A one-dimensional cluster A₄B with contact forces

The real line holds four bosons A of mass 1 and one particle B of mass 4. H = Σpᵢ²/2mᵢ + Σgᵢⱼδ(xᵢ − xⱼ) over ten pairs (ħ = 1), where g(AA) = 1 and g(AB) = −2. Is A₄B stable, and where is the bottom E of its spectrum?

Decimal bounds are rounded outwards (lower ones down, upper ones up). Percentages come from the printed bounds.

A pair of reduced mass μ has the cusp exp(−κ|x|), with κ = −μg: κ(AA) = −1 × 1/2 = −1/2 and κ(AB) = 2 × 4/5 = 8/5. So AB is bound at −½ × 8/5 × 2 = −8/5.

Hall–Post: the internal kinetic energy is the sum of the pairs' relative ones with weights (mᵢ + mⱼ)/8, and each weight divides that pair's energy. Dropping the AA repulsion leaves E ≥ −4 × (8/5)/(5/8) = −256/25 = −10.2400.

Barta: E is at least the least Hψ/ψ of any positive ψ. The product ψ of the ten cusps cancels every δ, and decays in each gap at the rate a = Σκ of the pairs spanning it. With vᵢ = −∂ᵢ ln ψ/mᵢ, the three orderings up to reflection have
ordering | a | v | Hψ/ψ = −Σ½mv² | probability
AAAAB | 1/10, 6/5, 33/10, 32/5 | −1/10, −11/10, −21/10, −31/10, 8/5 | −1/200 − 121/200 − 441/200 − 961/200 − 128/25 = −637/50 | 1/153
AAABA | 1/10, 6/5, 33/10, 1/10 | −1/10, −11/10, −21/10, 4/5, 1/10 | −1/200 − 121/200 − 441/200 − 32/25 − 1/200 = −41/10 | 64/153
AABAA | 1/10, 6/5, 6/5, 1/10 | −1/10, −11/10, 0, 11/10, 1/10 | −1/200 − 121/200 − 121/200 − 1/200 = −61/50 | 88/153
The least value, in AAAAB, proves E ≥ −637/50 = −12.7400. The probabilities go as 1/Πa, halved for AABAA with no separate mirror image, and averaging gives E ≤ −5/2 = −2.5000.

The v need not be a gradient. Squaring ∂ᵢ + mᵢvᵢ proves E ≥ −max Σ½mv² whenever the separation speeds of two neighbours, before and after their exchange, add up to at least −2g: −2 for AA and 4 for AB. The optimum rounds to this, with v reversed and negated in mirror images.
ordering | v | Σ½mv²
AAAAB | 0, −0.01, −1.01, −2.01, 0.76 | 3.68535
AAABA | 0, −0.92, −1.92, 0.32, 1.55 | 3.67245
AABAA | −0.76, −1.76, 0, 1.76, 0.76 | 3.6752
In AAABA, for instance, AA has 2 × (−0.92) = −1.84, AA has 2 × (−1) = −2, AB has 2.24 + 1.76 = 4 with AABAA and BA has 1.23 + 2.77 = 4 with AAAAB. Hence E ≥ −3.68535.

For an upper bound, let the rate in a gap depend freely on the two groups that it separates: a = 0.59 for A–A₃B, 5.2 for B–A₄, 1.8 for A₂–A₂B and 3.4 for AB–A₃.
ordering | probability, rounded to sum to 1 | v | Σ½mv² | contacts Σga
AAAAB | 0.0551 | −0.59, −1.21, −1.6, −1.8, 1.3 | 7.186 | 0.59 + 1.8 + 3.4 − 10.4 = −4.61
AAABA | 0.4859 | −0.59, −1.21, −1.6, 0.7025, 0.59 | 3.347 | 0.59 + 1.8 − 6.8 − 1.18 = −5.59
AABAA | 0.4590 | −0.59, −1.21, 0, 1.21, 0.59 | 1.812 | 0.59 − 3.6 − 3.6 + 0.59 = −6.02
The unrounded entries give E ≤ −2.8789, and sums of 3, 8 and 24 such functions, with identical particles told apart and then symmetrized, give −2.9982, −3.0608 and −3.0869 (16 s).

Against E ≤ −3.0869, relative gaps are 232% for Hall–Post, 313% for Barta and 19% for the unrounded v, whose bound is −3.6764 (10 ms). Dropping the AA repulsion lowers that to −6.570.

The same bound on the fragments gives thresholds of at least −3.2581 for A + A₃B, at least −2.6142 for A₂ + A₂B, −8/5 for AB + A₃ and 0 for B + A₄. The upper bound is not below the value for A + A₃B, so stability is left open.